Building a superpotential for a potential that changes its power in two dimensions, one function at a time

In the continuum in two dimensions, H = −∇² + V(r) (ħ = 1, mass ½), with V(r) = 0.5r²/√(1 + r²). Bound the lowest level E with m = 0 and with |m| = 2 by factorizing H. Errors are relative to the kinetic energy.

Bounds are rounded outwards (lower ones down, upper ones up). Errors come from the printed numbers, unless stated otherwise.

For m = 0 and any φ(r), let A = d/dr − 1/(2r) + φ. On reduced radial functions H = A†A + L, where L = V + φ′ + φ/r − φ², so E ≥ inf L (Barta), as A†A ≥ 0. If the solution of Au = 0 has a finite norm and energy, it gives the upper bound ⟨L⟩. Maximizing inf L is a convex problem. Of 32 candidate terms, each step adds the one that does best and can be rounded and proved in interval arithmetic, with near ties going to the shorter formula. A few of the others, picked by rank, are compared with it, using unrounded and uncertified optima. The tables give each step's bounds, L at a few radii, and the time to round and prove the lower bound. Errors are measured from the middle of the node count's interval.

1. Alone, r e^(−0.2r) leaves an error of 7.6%. Using r/√(4 + r²) instead would make it 1.8 times as large, and using r/(25 + r²) instead would make it 2.3 times as large. With φ = 0.53r e^(−0.2r), L = 1.06e^(−0.2r) − 0.106r e^(−0.2r) + 0.5r²/√(1 + r²) − 0.2809r²e^(−0.4r) ≥ 0.944, tightest at r ≈ 1.3.
2. Adding r/√(25 + r²) removes 67% of the error. That gain would be 92% as large with r e^(−0.25r²), under 1% with e^(−r) and under 1% with a constant. With φ = 0.4r e^(−0.2r) + 0.559r/√(25 + r²), L = 0.8e^(−0.2r) − 0.08r e^(−0.2r) + 0.5r²/√(1 + r²) + 1.118/√(25 + r²) − 0.16r²e^(−0.4r) − 0.4472r²e^(−0.2r)/√(25 + r²) − 0.312481r²/(25 + r²) − 0.559r²/(25 + r²)^(3/2) ≥ 0.9633, tightest at r ≈ 0.63 and 2.0. Here u = √r exp(−0.559√(25 + r²) + 10e^(−0.2r) + 2r e^(−0.2r)).
3. Adding r e^(−0.04r²) removes 62% of the error. That gain would be 77% as large with r/√(1 + r²), under 1% with e^(−r) and under 1% with a constant. With φ = 0.49r e^(−0.2r) + 1.2r/√(25 + r²) − 0.2013r e^(−0.04r²), φ′ = 0.098(5 − r)e^(−0.2r) + 30/(25 + r²)^(3/2) + 0.008052(2r² − 25)e^(−0.04r²) and L ≥ 0.9692, tightest at r ≈ 0.86 and 2.3.
4. Adding r/(0.25 + r²) removes 66% of the error. That gain would be 99.6% as large with r e^(−4r²). With φ = 0.53r e^(−0.2r) + 1.173r/√(25 + r²) − 0.2262r e^(−0.04r²) − 0.0083r/(0.25 + r²), φ′ = 0.106(5 − r)e^(−0.2r) + 29.325/(25 + r²)^(3/2) + 0.009048(2r² − 25)e^(−0.04r²) + 0.0332(1 + 2r)(2r − 1)/(1 + 4r²)² and L ≥ 0.9716, tightest at r ≈ 0.60 and 1.9.
5. Adding r/(25 + r²) removes 75% of the error. That gain would be 89% as large with r/√(1 + r²). With φ = 0.584r e^(−0.2r) + 1.54r/√(25 + r²) − 0.114r e^(−0.04r²) − 0.01063r/(0.25 + r²) − 5.7663r/(25 + r²), φ′ = 0.1168(5 − r)e^(−0.2r) + 38.5/(25 + r²)^(3/2) + 0.00456(2r² − 25)e^(−0.04r²) + 0.04252(1 + 2r)(2r − 1)/(1 + 4r²)² + 5.7663(5 + r)(r − 5)/(25 + r²)² and L ≥ 0.97251, tightest at r ≈ 0.32, 0.95, 2.0 and 3.6.

A validated node count gives 0.972814667 < E < 0.972814668, with a kinetic energy near 0.377.
step | lower | error | upper | error | L(0.1) | L(0.63) | L(1.3) | L(2.3) | L(4) | time
1 | 0.944 | 7.6% | u ∉ L² | – | 1.031 | 0.957 | 0.944 | 0.978 | 1.319 | 20 ms
2 | 0.9633 | 2.5% | 0.97364 | 0.22% | 1.0023 | 0.9636 | 0.9681 | 0.9657 | 1.1556 | 30 ms
3 | 0.9692 | 0.96% | 0.9728246 | 0.0026% | 1.0308 | 0.9716 | 0.9707 | 0.9695 | 0.9759 | 50 ms
4 | 0.9716 | 0.32% | 0.9728161 | 0.00038% | 0.9867 | 0.9717 | 0.9725 | 0.9725 | 0.9801 | 0.1 s
5 | 0.97251 | 0.081% | 0.97281515 | 0.00013% | 0.9843 | 0.97287 | 0.97263 | 0.97259 | 0.97300 | 0.1 s

Refitting without one term multiplies the final unrounded error by 45 (r e^(−0.2r)), 19 (r/√(25 + r²)), 2.6 (r e^(−0.04r²)), 11 (r/(0.25 + r²)) and 3.9 (r/(25 + r²)). At step 4 the dual optimum (uncertified), the lowest-energy distribution that these terms can't rule out, puts probabilities 0.400, 0.587 and 0.013 at r ≈ 0.564, 1.94 and 5.20. Its ⟨r⟩ ≈ 1.43 and ⟨V⟩ ≈ 0.595 compare with the true 1.44 and 0.596.

For |m| = 2, L = V + φ′ + 5φ/r − φ².

1. Alone, r e^(−0.1r) leaves an error of 2.9%. Using √r instead would make it 2.8 times as large, and using r/(25 + r²) instead would make it 3.6 times as large. With φ = 0.394r e^(−0.1r), L = 2.364e^(−0.1r) − 0.0394r e^(−0.1r) − 0.155236r²e^(−0.2r) + 0.5r²/√(1 + r²) ≥ 2.303, tightest at r ≈ 3.9.
2. Adding r e^(−r²) removes 42% of the error. That gain would be 92% as large with e^(−r). With φ = 0.385r e^(−0.1r) + 0.03r e^(−r²), L = 2.31e^(−0.1r) − 0.0385r e^(−0.1r) − 0.148225r²e^(−0.2r) + 0.5r²/√(1 + r²) + 0.18e^(−r²) − 0.06r²e^(−r²) − 0.0231r²e^(−r(0.1 + r)) − 0.0009r²e^(−2r²) ≥ 2.313, tightest at r ≈ 1.3 and 3.4.
3. Adding r e^(−0.04r²) removes 32% of the error. That gain would be 76% as large with r/(25 + r²). With φ = 0.41r e^(−0.1r) + 0.05r e^(−r²) − 0.023r e^(−0.04r²), φ′ = 0.041(10 − r)e^(−0.1r) + 0.05(1 − 2r²)e^(−r²) + 0.00092(2r² − 25)e^(−0.04r²) and L ≥ 2.3175, tightest at r ≈ 1.5 and 3.8.

A validated node count gives 2.32700 < E < 2.32701, with a kinetic energy near 0.822.
step | lower | error | upper | error | L(1) | L(2.1) | L(3.1) | L(4.2) | L(6) | time
1 | 2.303 | 2.9% | u ∉ L² | – | 2.330 | 2.347 | 2.317 | 2.305 | 2.444 | 20 ms
2 | 2.313 | 1.7% | u ∉ L² | – | 2.324 | 2.323 | 2.316 | 2.326 | 2.493 | 40 ms
3 | 2.3175 | 1.2% | u ∉ L² | – | 2.3502 | 2.3278 | 2.3234 | 2.3195 | 2.4218 | 60 ms

At step 3 the dual optimum (uncertified), the lowest-energy distribution that these terms can't rule out, puts probabilities 0.32 and 0.68 at r ≈ 1.50 and 3.94. Its ⟨r⟩ ≈ 3.16 and ⟨V⟩ ≈ 1.50 compare with the true 3.17 and 1.50.